Is there a complete gap above band 1 of a hexagonal lattice with plane group p6mm?

An atom in the infinite continuum has H = −∇² + V with

V = −0.4 [cos x + cos y + cos(x − y)] − 0.2 [cos(2x − y) + cos(x − 2y) + cos(x + y)] + 0.2 [cos 2x + cos 2y + cos(2x − 2y)].

The coordinates are the phases bᵢ·r of the cell's reciprocal basis, so ∇² = ∂x² + ∂x∂y + ∂y², with energies in units of ħ²b₁²/2m. Reciprocal vectors G = (h, j) have integer entries, and |G|² = h² + hj + j². Bound Δ = min E₂(k) − max E₁(k), over the whole Brillouin zone of the primitive cell.

Bounds are rounded outwards (lower ones down, upper ones up), and squared distances are rounded up. Percentages and bounds on Δ come from the printed numbers, unless marked “before rounding” or “by slope”.

Term by term V ≥ −(0.4×3 + 0.2×3 + 0.2×3) = −2.4, and subdividing the cell proves V ≥ v = −1.21. Treated as separate oscillators (uncertified), the wells give Δ ≈ 0.78.

well at (in units of π) | per primitive cell | V | curvatures κ | quanta √(2κ) | lowest level
(0, 0) | 1 | −1.20 | 0.300, 0.300 | 0.775, 0.775 | −0.43
(2/3, 4/3) | 2 | −0.30 | 1.20, 1.20 | 1.55, 1.55 | 1.25

Symmetry and time reversal leave 1/12 of the zone, a triangle with corners Γ = (0, 0), M = (1/2, 0) and K = (1/3, 1/3), where |k|² ≤ 1/3. Plane waves up to a cutoff give upper bounds. On the rest H(k) ≥ d(G) = (|G| − |k|max)² − 1.21. If every d exceeds 0.8, subtracting Σ V|G⟩⟨G|V/(d − 0.8) over them (Schur) gives a lower matrix, whose levels below 0.8 are lower bounds at every k. Where a coarse search puts the edges, the two matrices give:

G² up to | waves | least d | E₁ at K | E₂ at M
3 | 13 | (√4 − 0.577)² − 1.21 ≈ 0.81 | [−25.469, −0.252] | [−13.297, 0.384]
4 | 19 | (√7 − 0.577)² − 1.21 ≈ 3.1 | [−0.2789, −0.2743] | [0.332, 0.344]
13 | 55 | (√16 − 0.577)² − 1.21 ≈ 10.5 | [−0.276365, −0.276357] | [0.337708, 0.337724]

With 55 waves, the symmetry points and corners show that Δ ≤ 0.338 + 0.277 = 0.615:

k | levels for V = 0 | E₁ | E₂
Γ | 0, 1 (×6) | [−0.332, −0.331] | [0.703, 0.704]
M | 1/4 (×2) | [−0.284, −0.283] | [0.337, 0.338]
K | 1/3 (×3) | [−0.277, −0.276] | [0.411, 0.412]

In between, use that H(k) − |k|² is affine in k. Cut the domain into six cells and freeze the lowest state of each centre. Its energy is at least E₁ and convex in k, so the corners prove E₁ ≤ −0.244:

corners | top Ritz value there
Γ, (1/4, 0), (1/6, 1/6) | −0.312, −0.302, −0.290
(1/6, 1/6), (1/3, 1/12), (1/4, 1/4) | −0.295, −0.284, −0.275
(1/4, 0), (1/3, 1/12), (1/6, 1/6) | −0.303, −0.282, −0.297
(1/4, 0), M, (1/3, 1/12) | −0.290, −0.260, −0.288
(1/4, 1/4), (1/3, 1/12), K | −0.280, −0.273, −0.255
(1/3, 1/12), M, K | −0.277, −0.267, −0.244

For E₂, cut the domain afresh, and in each cell add to the lower matrix a large multiple of the projector on the centre's lowest state. That has rank one, so the least eigenvalue μ is still at most E₂. For any point c, μ − |k − c|² is concave in k, so its least value at the corners bounds the whole cell. With rounded entries this gives E₂ ≥ 0.327:

corners | μ there | c | squared distance to c | least difference
Γ, (1/4, 0), (1/6, 1/6) | 0.684, 0.446, 0.423 | (1/6, 1/6) | 0.084, 0.021, 0 | 0.423
(1/6, 1/6), (1/3, 1/12), K | 0.416, 0.370, 0.374 | (0.33, 0.2) | 0.034, 0.014, 0.019 | 0.355
(1/4, 0), (1/3, 1/12), (1/6, 1/6) | 0.449, 0.363, 0.433 | (1/3, 1/12) | 0.021, 0, 0.021 | 0.363
(1/4, 0), (3/8, 0), (1/3, 1/12) | 0.444, 0.365, 0.368 | (0.37, 0.02) | 0.018, 0.001, 0.004 | 0.364
(1/3, 1/12), M, K | 0.360, 0.335, 0.384 | (0.47, 0.07) | 0.018, 0.004, 0.053 | 0.331
(3/8, 0), M, (1/3, 1/12) | 0.365, 0.327, 0.368 | M | 0.016, 0, 0.021 | 0.327

Conversely, E₁ ≥ −0.276365 at K and E₂ ≤ 0.337724 at M, so Δ ≤ 0.614089. The slack is the distance to that, as a share of its size. Now bisect the worst cell repeatedly, each half keeping its parent's bound if that is better. Here the corner values and distances aren't rounded. For comparison, the last column uses only that √(E + 1.21) has slope at most 1 in k, with at least as many cells.

cells | max E₁ ≤ | min E₂ ≥ | Δ ≥ | slack | time | Δ ≥, by slope
1 + 1 | −0.198 | 0.296 | 0.494 | 20% | 4 ms | −0.856
6 + 6 | −0.244 | 0.327 | 0.571 | 7.0% | 32 ms | −0.084
24 + 24 | −0.27550 | 0.33769 | 0.61319 | 0.15% | 0.2 s | 0.326
100 + 24 | −0.276357 | 0.337697 | 0.614054 | 0.0057% | 0.3 s | 0.501

So 0.614054 ≤ Δ ≤ 0.614089, and the gap is complete. Before rounding, the cutoff's uncertainty in the two levels behind the upper bound makes up 66% of this interval. Discarding the cells whose bounds rule them out puts the maximum within 0.033 of K and the minimum within 0.019 of M, up to symmetry, so the gap is indirect. The oscillator estimate is about 1.3 times the gap.

The same proof at other depths gives:

V scaled by | max E₁ | min E₂ | Δ
0.25 | [0.216, 0.217] | [0.293, 0.294] | [0.076, 0.078]
0.5 | [0.071, 0.072] | [0.324, 0.325] | [0.252, 0.254]
0.75 | [−0.095, −0.094] | [0.339, 0.340] | [0.433, 0.435]
1 | [−0.276365, −0.276357] | [0.337697, 0.337724] | [0.614054, 0.614089]